Two qubits with XY exchange, and one mode with transverse coupling

With Pauli matrices X, Y, Z and an untruncated oscillator a, in units of a's quantum,
H = 1.5(Z₁ + Z₂) − 0.5(X₁X₂ + Y₁Y₂) + a†a + 0.5(X₁ + X₂)(a + a†).
Bound the ground energy E from below, by sums of squares and by constraints on the ground state's moments.

Bounds are rounded outwards (lower ones down, upper ones up). Gaps and percentages come from the printed numbers, unless stated otherwise.

H is real and commutes with Z₁Z₂(−1)^(a†a) and the relabelling (2 → 1, 1 → 2). A Ritz state with up to 10 quanta gives E ≤ −3.20721347, which is S ≈ 0.207 below the uncoupled level at −3.000. Dropping the square A†A with A = 0.5(X₁ + X₂) + a leaves −0.5 + 1.5(Z₁ + Z₂) − X₁X₂ − 0.5Y₁Y₂, so E ≥ −3.5414, a gap of 1.6 S.

Any other squares A†A may be dropped too, if what remains acts on the qubits alone. Letting A combine a, a† and qubit operators of the same symmetry gives −3.2210, closing 96% of that gap. Further terms in A, the best pair first, with the runners-up in brackets:
X₁X₂a and X₁X₂a†: −3.20788, 99.8% closed (in their place, the pair with Z₁Z₂a would reach about −3.20943 and that with Y₁Y₂a −3.21074).

Pruned and rounded, such a certificate is H = R + Σ Qᵢⱼvᵢ†vⱼ, with Q positive semidefinite and given by its lower triangle:
v = (X₁ + X₂, i(Y₁ + Y₂), X₁Z₂ + Z₁X₂, i(Y₁Z₂ + Z₁Y₂), a, X₁X₂a, X₁X₂a†),
Q = [0.444; −0.133, 0.076; 0.367, −0.103, 0.366; −0.095, 0.046, −0.087, 0.037; 0.145, −0.093, −0.018, −0.022, 0.401; 0.163, 0.034, 0.1, −0.014, 0, 0.48; 0.192, −0.052, 0.193, −0.036, 0, 0, 0.119].
Expanding reproduces H's terms with oscillators, here up to adjoints and relabelling:
X₁a: 0.145 + 0.163 + 0.192 = 0.5
a†a: 0.401 + 0.48 + 0.119 = 1
iY₁a: 0.093 + 0.1 − 0.193 = 0
X₁Z₂a: −0.034 + 0.052 − 0.018 = 0
iY₁Z₂a: 0.022 + 0.014 − 0.036 = 0
What remains is R = −1.965 + 0.234(Z₁ + Z₂) − 1.05X₁X₂ − 1.004Y₁Y₂ − 0.792Z₁Z₂, whose lowest eigenvalue gives E ≥ −3.228. This short version closes 94% of the first gap.

Allowing every A that is linear in the oscillator is the same as minimizing ⟨H⟩ over moments of degree 2 with all ⟨A†A⟩ ≥ 0, and gives −3.207261. An eigenstate also has ⟨[H, O]⟩ = 0, which that optimum violates. For example, with shares from unrounded bounds:
[H, X₁a] = −0.5 − 0.5X₁X₂ − X₁a + 3iY₁a + iZ₁Y₂a has the mean 4.5e-4. Imposed alone, it closes under 1% of what is left.
[H, X₁X₂a²] = −X₁a − X₂a − 2X₁X₂a² + 3i(X₁Y₂a² + Y₁X₂a²) has the mean 0.0011. Imposed alone, it closes under 1% of what is left.
[H, iY₁Z₂a] = 0.5(Y₁Y₂ − Z₁Z₂) + X₂a + 3X₁Z₂a − iY₁Z₂a + Y₁Y₂a² + Y₁Y₂a†a − Z₁Z₂a² − Z₁Z₂a†a has the mean 4.8e-4. Imposed alone, it closes under 1% of what is left.
A ground state has ⟨O†[H, O]⟩ ≥ 0 as well, since O cannot lower its energy. One case limits the fourth moment:
O = a²: ⟨X₁a†²a + X₂a†²a + 2a†²a²⟩ ≤ 0.

In the table O runs over the products whose commutator fits the degree, and ⟨Oᵢ†[H, Oⱼ]⟩ is a positive matrix. A row keeps the bound from a subset of its constraints if that came out higher.
constraints | moments | lower bound | gap/S | time
degree 2: squares | 19 | −3.207261 | 2.3e-4 | 10 ms
and [H, O] | 19 | −3.207233 | 9.4e-5 | 10 ms
and O†[H, O] | 19 | −3.207233 | 9.4e-5 | 40 ms
degree 4: squares alone | 44 | −3.207261 | 2.3e-4 | 30 ms
and O†[H, O] for O = a² | 44 | −3.2072180 | 2.2e-5 | 30 ms
and [H, O] | 44 | −3.2072159 | 1.2e-5 | 30 ms
and O†[H, O] | 44 | −3.20721351* | 1.9e-7 | 0.1 s
*Proved, but the solver was too inaccurate to tell whether these constraints give more.
Squares of degree 4 alone gain nothing, as their quartic terms cannot cancel. The solver's residuals are bounded with the ground state's ‖aᵏψ‖ ≤ 1, which follows from taking those powers for O. Maximizing ⟨H⟩ under the last row's constraints gives E ≤ −3.2072134 with no trial state.

With ⟨H⟩ held below the Ritz bound, the sixth row encloses these moments of the equal mixture of ground states:
moment | first row's optimum (uncertified) | proved
⟨Z₁⟩ | −0.915 | [−0.9147, −0.9146]
⟨X₁X₂⟩ | 0.153 | [0.1527, 0.1528]
⟨Y₁Y₂⟩ | 0.007 | [0.0066, 0.0067]
⟨X₁a⟩ | −0.262 | [−0.2619, −0.2617]
⟨a²⟩ | 0.262 | [0.2617, 0.2619]
⟨a†a⟩ | 0.140 | [0.1400, 0.1401]